Quantum bond vibrations in a C₁₂H₁₀²⁺ skeleton with one five-membered ring and one seven-membered ring

In a Su–Schrieffer–Heeger model without Coulomb terms, 10 π electrons in all, each of spin ½, move on 12 carbon atoms, bonded along 1–2–3–4–5–6–7–8–9–3, 6–12–11–10–7. The one-electron matrix h has −t on each of the 13 bonds, and each t is the coordinate of its own untruncated oscillator, with the potential (t − 1)²/κ and the quantum ω. In units of an unstrained bond's hopping, κ = 0.6 and ω = 0.1. Enclose the ground energy E, counted from the free oscillators' zero-point energy.

Bounds are rounded outwards (lower ones down, upper ones up), and both terms of a bond's energy are rounded so as to lower it. The tables' gaps come from the printed numbers.

At t = 1, det(x + h) = (x⁴ + x³ − 3x² − x + 1)(x⁸ − x⁷ − 9x⁶ + 7x⁵ + 25x⁴ − 14x³ − 22x² + 8x + 4). The occupied Hückel levels are −2.334, −1.898, −1.356, −1.132, −0.712, which before rounding give −14.863. A Lewis structure that doubles 1–2, 3–9, 4–5, 6–12, 7–8, at t = 1.6, gives E ≤ −5·2.6 = −13.

At any geometry the electrons' energy is at least −tr|X| − 2μ, with X = h − μ, and tr|X| ≤ tr(A + XA⁻¹X)/2 for every matrix A > 0. That is quadratic in the t's, so H lies above a set of softened harmonic oscillators. For μ = 0 and a diagonal A, each atom adds −A/2. A bond gains −ct², with c the mean of 1/A on its two atoms, and its ground energy is −c/(1 − κc) + (ω/2)(√(1 − κc) − 1).
A = 2.1, as in McClelland's bound, gives E ≥ −12·1.05 − 13(0.6667 + 0.0078) = −21.3685. Better, take A = 1.5 on the one atom with one bond, 2 on the eight atoms with two bonds and 2.4 on the three atoms with three bonds:
one bond of type 1–2: c = 7/12, 1 − κc = 13/20, energy −0.8975 − 0.0097
four bonds of type 2–2: c = 1/2, 1 − κc = 7/10, energy −0.7143 − 0.0082
seven bonds of type 2–3: c = 11/24, 1 − κc = 29/40, energy −0.6322 − 0.0075
one bond of type 3–3: c = 5/12, 1 − κc = 3/4, energy −0.5556 − 0.0067
So E ≥ −(1·1.5 + 8·2 + 3·2.4)/2 − 1·0.9072 − 4·0.7225 − 7·0.6397 − 1·0.5623 = −21.1874.

From above, relaxing the bonds to t = 1 + κp, with p the bond order, moves the levels to −3.09, −2.52, −1.82, −1.66, −1.11, at an elastic cost of 2.778. From the unrounded levels, that determinant gives E ≤ −17.613, and mixing in states with one phonon and one electron–hole pair gives E ≤ −17.660 (20 ms). The unrounded levels' HOMO–LUMO gap goes from 0.234 to 0.579. The tables give upper minus lower bound relative to the upper bound's gain over Hückel, here 2.797. The choice A = |X|, with μ at the Fermi level, makes the inequality exact at one geometry. At the relaxed one its diagonal is 1.48, 1.88, 2.16, 1.79, 1.87, 2.07, 2.07, 1.87, 1.79, 1.60, 1.85, 1.60. The first two rows are worked above, and the last bound is a separate certificate with a full matrix A.
A | E ≥ | gap
a number | −21.3685 | 133%
by number of bonds | −21.1874 | 126%
|X| with every t ≈ 1.34 | no bound: the oscillators are unstable | undefined
|X| at the relaxed geometry | no bound: the oscillators are unstable | undefined
optimized (10 ms) | −17.865 | 7.3%

The optimized A leaves frequencies of 0.30, 0.39, 0.55, 0.59, 0.62, 0.65, 0.69, 0.69, 0.71, 0.78, 0.80, 0.82, 0.83 times ω. Against the determinant it loses 0.252, 8.9% of that in the potential's minimum and 91.1% in zero-point energy, while the phonon admixture gains 0.047. Uncertified:
bonds | Hückel p | relaxed t | mean t in the lower bound
1–2 | 0.89 | 1.55 | 1.52
2–3 | 0.43 | 1.22 | 1.24
3–4, 3–9 | 0.58 | 1.36 | 1.34
4–5, 8–9 | 0.58 | 1.35 | 1.37
5–6, 7–8, 10–11, 11–12 | 0.65 | 1.40 | 1.38
6–7 | 0.54 | 1.33 | 1.30
6–12, 7–10 | 0.32 | 1.16 | 1.20

one change | range of relaxed t | E ≥, relaxed A | E ≥, optimized A | E ≤ | gap
ω = 0.03 | as above | unstable | −17.696 | −17.628 | 2.5%
ω = 0.3 | as above | unstable | −18.280 | −17.738 | 19%
ω = 0.5 | as above | unstable | −18.643 | −17.800 | 29%
ω = 1 | as above | unstable | −19.441 | −17.920 | 50%
κ = 0.1 | 1.03 to 1.09 | −15.378 | −15.376 | −15.328 | 10%
κ = 0.2 | 1.06 to 1.18 | −15.886 | −15.879 | −15.793 | 9.2%
κ = 0.3 | 1.09 to 1.27 | −16.389 | −16.378 | −16.259 | 8.5%
κ = 1.2 | 1.26 to 2.13 | unstable | −20.863 | −20.484 | 6.7%
κ = 1.5 | 1.30 to 2.43 | unstable | −22.387 | −21.905 | 6.8%